Proving the ground-state spin of two spin-1 ions joined by two ligands at 90° as the hopping varies

The cluster has eight orbitals and 12 electrons, with model parameters in eV:
- ions A and B: orbitals d₁ and d₂ at ε = −3; U = 3, J = 0.5
- ligands L and M: orbitals x and y at ε = −6; U = 4, J = 1.2
Each atom has Σ εᵢnᵢ + U Σ nᵢ↑nᵢ↓, plus Kanamori's (U − 5J/2)nᵢnⱼ − 2J Sᵢ·Sⱼ + J(c†ᵢ↑c†ᵢ↓cⱼ↓cⱼ↑ + h.c.) for each pair of its orbitals. The hopping −t Σσ (c†ᵢσ cⱼσ + h.c.) has t = 0.42 for A(d₁)–L(x), A(d₁)–L(y), B(d₁)–L(y), A(d₁)–M(x), A(d₁)–M(y) and B(d₁)–M(y); t = −0.42 for B(d₁)–L(x) and B(d₁)–M(x).

Let H(λ) be this Hamiltonian with every hopping multiplied by λ. E(S) is the finite model's lowest energy with 12 electrons and total spin S. Which spin is lowest at each point of 1.6 ≤ λ ≤ 2.4?

Lower bounds are rounded down, intervals where the spin is proved are rounded inwards, and those that contain a crossing outwards. Percentages come from the printed intervals.

Values on a grid prove nothing in between, but each E is a minimum of functions linear in λ, and so is concave. It therefore lies above the chord through any two lower bounds, between their points, and below the straight line ⟨H(λ)⟩ of any one trial state, whose slope is that state's hopping energy per unit λ. The lower bounds below come from verified Cholesky factorizations (the numbers of multiplets are 336 for S = 0, 378 for S = 1 and 70 for S = 2; 0.3 s in all), and the lines from the lowest state at each point, rounded upwards.

λ | E(0) ≥ | line above E(0) | E(1) ≥ | line above E(1) | E(2) ≥ | line above E(2)
1.6 | −34.3209 | −32.2246 − 1.3101λ | −34.3285 | −32.2158 − 1.3203λ | −34.3429 | −32.2009 − 1.3386λ
1.8 | −34.5884 | −32.1352 − 1.3628λ | −34.5981 | −32.1256 − 1.3735λ | −34.6162 | −32.1102 − 1.3921λ
1.9 | −34.7259 | −32.0937 − 1.3852λ | −34.7366 | −32.0839 − 1.3961λ | −34.7566 | −32.0687 − 1.4146λ
1.951 | −34.7968 | −32.0734 − 1.3958λ | −34.8269 | −30.6782 − 2.1263λ | −34.8290 | −32.0484 − 1.4251λ
1.96 | −34.8221 | −29.2771 − 2.829λ | −34.8460 | −30.674 − 2.1285λ | −34.8418 | −32.0448 − 1.4269λ
2 | −34.9355 | −29.2547 − 2.8403λ | −34.9313 | −30.6554 − 2.1379λ | −34.8991 | −32.0294 − 1.4347λ
2.4 | −36.0913 | −29.0513 − 2.9332λ | −35.8028 | −30.4876 − 2.2146λ | −35.4863 | −31.8934 − 1.497λ

The lines above E(0) from λ = 2 and 2.4 meet at λ ≈ 2.18945, at a height of −35.4734. The nearest rival chord, under E(1), is at −35.3441 there and clears both ends too, so S = 0 on that whole interval. Between λ = 1.96 and 1.951, the chord under E(2) minus the line −30.674 − 2.1285λ above E(1) goes from 0.00406 to −0.0022965, which gives S = 1 from 1.96 down to 1.9543. Between λ = 2 and 1.96, the chord under E(1) minus the line −29.2547 − 2.8403λ above E(0) goes from 0.0040 to −0.024312, which gives S = 0 from 2 down to 1.9944. The points were chosen one at a time, each near the middle of a long stretch that was still open. Using every interval's chords and the lines from its two ends, they decide this much:

point added | proved | share of the range left open
1.6 and 2.4 | S = 2 on (1.6, 1.624); S = 0 on (2.136, 2.4) | 64%
2 | S = 2 on (1.6, 1.684); S = 0 on (1.997, 2.4) | 39%
1.8 | S = 2 on (1.6, 1.865); S = 0 on (1.997, 2.4) | 17%
1.9 | S = 2 on (1.6, 1.937); S = 0 on (1.996, 2.4) | 7.4%
1.96 | S = 2 on (1.6, 1.9487); S = 1 on (1.9543, 1.9938); S = 0 on (1.9944, 2.4) | 0.78%
1.951 | S = 2 on (1.6, 1.9536); S = 1 on (1.9543, 1.9938); S = 0 on (1.9944, 2.4) | 0.16%

The quintet and the triplet cross somewhere in 1.9536 ≤ λ ≤ 1.9543. At λ = 1.951 their lines' slopes are −1.4251 and −2.1263, so raising λ favours the triplet. The triplet and the singlet cross somewhere in 1.9938 ≤ λ ≤ 1.9944. At λ = 2 their lines' slopes are −2.1379 and −2.8403, so raising λ favours the singlet.